30 bosons on Haldane's sphere at 2l = 5 with Coulomb repulsion

N = 30 bosons share the 6 orbitals of one Landau level on a sphere, a finite shell with l = 5/2. That is one flux quantum above the value 2l = (1/5) N − 2 of the Read–Rezayi ν = 5 state. With n_m the number of pairs of angular momentum 2l − m (m even), and Haldane's pseudopotentials V_m as coefficients,
H = 1.0451 n₀ + 0.4322 n₂ + 0.3559 n₄.
These are the rounded values for 1/r (in units of e²/εℓ) in the n = 0 Landau level, with r the chord in magnetic lengths ℓ and radius √(5/2). There is no neutralizing background. Bound the ground-state energy E.

Bounds are rounded outwards (lower ones down, upper ones up), and the certificate's constant down. Gaps come from the printed numbers.

The 3 numbers n_m ≥ 0 sum to 435. Spread evenly over the pair states they give 322.92, the mean energy of all 324,632 states. The occupations 11 0 0 0 19 0 of the L_z orbitals give E ≤ 281.49. An unrestricted condensate (50 ms) gives E ≤ 284.25. The best vector in 5,910 occupation states (0.4 s) gives E ≤ 276.22. Gaps to the best upper bound are given as shares of the 46.70 gained below that mean.

Minimizing ⟨H⟩ over mean n_m, under conditions that every state obeys, bounds E from below. The rank-k density multipole has the square G_k = 30 + 2 Σ R_k(m) n_m ≥ 0, where the 6j symbol in R_k(m) = 6(−1)^m{5/2 5/2 5−m; 5/2 5/2 k} makes it a polynomial in x = (5 − m)(6 − m)/17.5 − 1: R₁ = x, R₂ = (105 x² + 6 x − 35)/64.
With G₁ alone, the minimum 260.53 has n₀ = 355/3 and n₂ = 950/3, where R₁ ≈ 0.714, −0.314 and G₁ = 0. Dually, with rounded multipliers, every V_m ≥ 0.6194 + 0.5959 R₁, and Σ R_k n_m ≥ −15, so E ≥ 435·0.6194 − 15·0.5959 ≥ 260.50.
With G₁ and G₂ alone, the minimum 273.55 has n₀ = 1020/7, n₂ = 240 and n₄ = 345/7, where R₂ ≈ 0.357, −0.414, 0.657 and G₁ = G₂ = 0. Dually, again with rounded multipliers, every V_m ≥ 0.6509 + 0.4638 R₁ + 0.1761 R₂, so E ≥ 435·0.6509 − 15·0.6399 ≥ 273.54.
Each row gives the bound, and the multipole that its minimum violates most, both from unrounded n_m.
conditions | E ≥ | gap | worst multipole | time
G_k, k ≤ 1 | 260.53 | 34% | G₂ = −148 | <1 ms
G_k, k ≤ 2 | 273.55 | 5.7% | all ≥ 0 | <1 ms
Onsager's choice, subtracting the potential's own multipole expansion, gives 263.56 (gap 27%).

A rounded certificate for the full linear program subtracts
0.232 G₁ + 0.088 G₂
from H, leaving the constant −9.60000 and pair energies ≥ 0.65081. So E ≥ 435·0.65081 − 9.60000 ≥ 273.50. The best trial state's excess of 2.72 over that sits, by unrounded values, in G₂ (96%), with the other 4% in smaller terms. The unrounded certificate, which isn't printed, proves the stronger 273.55.

In all, 273.55 ≤ E ≤ 276.22, with the lower bound from the unrounded certificate.

The mean n_m at each optimum, and the structure factor from all the unrounded n_m (uncertified):
m | x | spread evenly | linear program | best trial
0 | 0.71 | 227.86 | 145.71 | 151.28
2 | −0.31 | 145.00 | 240.00 | 224.62
4 | −0.89 | 62.14 | 49.29 | 59.10
G_k/30 for k = 1, …, 5, linear program: 0, 0, 7.14, 8.00, 5.27.
Best trial: 0.01, 0.99, 6.60, 7.45, 5.62.

Adding ⟨H⟩ ≤ 276.22 and extremizing each quantity proves that every ground state has 145.71 ≤ ⟨n₀⟩ ≤ 151.32, 224.30 ≤ ⟨n₂⟩ ≤ 240.00, 223.18 ≤ ⟨G₄⟩ ≤ 240.00 and G₁ ≤ 11.5. As L(L + 1) = 8.75 G₁, its angular momentum is L ≤ 9, out of a possible 75.